A renormalized lower bound for a spin-½ chain with XIX, XZ and ZX terms

Each site n ∈ ℤ has a spin ½, with Pauli matrices Xₙ, Yₙ, Zₙ, and

H = Σₙ [−XₙXₙ₊₂ + XₙZₙ₊₁ + ZₙXₙ₊₁].

Bound the ground-state energy per site, e, by consistent marginals that a matrix-product tensor compresses.

Bounds are rounded outwards (lower ones down, upper ones up). Gaps come from the printed numbers.

Take the matrix-product state with A(↑) = [[20, 4], [−4, −9]] and A(↓) = [[−10, 7], [−7, 4]]. On the entries 11, 12, 22 of a symmetric M, its transfer map M → ΣAMAᵀ is [[500, 20, 65], [−10, −285, −8], [65, 16, 97]], with leading eigenvalue 509.91. Contracting with the left and right fixed points [[0.864, 0.012], [0.012, 0.136]] and [[0.864, −0.012], [−0.012, 0.136]] (shown rounded) gives ⟨XₙXₙ₊₂⟩ = 0.6181, ⟨XₙZₙ₊₁⟩ = −0.5637 and ⟨ZₙXₙ₊₁⟩ = −0.5637, so e ≤ −1.745. Bond dimension χ = 48 gives e ≤ −1.772. The best product state found has −1.618, which puts the correlation energy at about 0.154. Gaps to −1.772, in brackets below, are fractions of that.

Minimizing the energy over density matrices of a window whose left and right marginals agree gives e ≥ −2.00001 on 3 sites (148%), −2.00001 on 4 (148%), −1.869 on 5 (63%), −1.869 on 6 (63%) and −1.826 on 7 (35%), the last in 2 s.

Beyond six sites, keep only ω = (1⊗W⊗1)ρ(1⊗W⊗1)ᵀ, of side 4χ², where W sends the inner spins to the product of their matrices: ↑↑ → [[384, 44], [−44, 65]], ↑↓ → [[−228, 156], [103, −64]], ↓↑ → [[−228, −103], [−156, −64]], ↓↓ → [[51, −42], [42, −33]], and so on. If R and L multiply in one more spin's matrix on the right and on the left, the next length's ω′ ⪰ 0 has tr_right ω′ = (1⊗R)ω(1⊗R)ᵀ and tr_left ω′ = (L⊗1)ω(L⊗1)ᵀ. The true state meets all these conditions whatever the tensor, so each entry below is a lower bound on e. A column ends when it stalls, closes the gap or reaches a preset length.

sites | side of ρ | the tensor above | a χ = 3 tensor with energy −1.767 | a χ = 4 tensor with energy −1.769
8 | 256 | −1.829 (37%), 0.2 s | −1.826 (35%), 0.6 s | −1.826 (35%), 5 s
12 | 4096 | −1.821 (32%), 0.3 s | −1.802 (19%), 2 s | −1.799 (18%), 13 s
16 | 65536 | −1.819 (31%), 0.3 s | −1.796 (16%), 2 s | −1.792 (13%), 26 s
24 | 2²⁴ | −1.819 (31%), 0.6 s | −1.794 (14%), 4 s | −1.790 (12%), 57 s
32 | 2³² | not run | −1.794 (14%), 6 s | not run

Compression leaves a gap of 0.018 at best in this table, 3.0 times smaller than the 0.054 of seven full sites. A random χ = 2 tensor gives −1.831 (38%) on 12 sites. Altogether −1.790 ≤ e ≤ −1.772. The lower bound comes from the table's entry for 24 sites and χ = 4, and the upper from the state with χ = 48, by separate certificates that are not printed.

uncertified mean | optimum on 24 sites, χ = 4 | a trial state of large χ
XₙXₙ₊₂ | 0.6040 | 0.5909
XₙZₙ₊₁ | −0.5925 | −0.5909
ZₙXₙ₊₁ | −0.5925 | −0.5909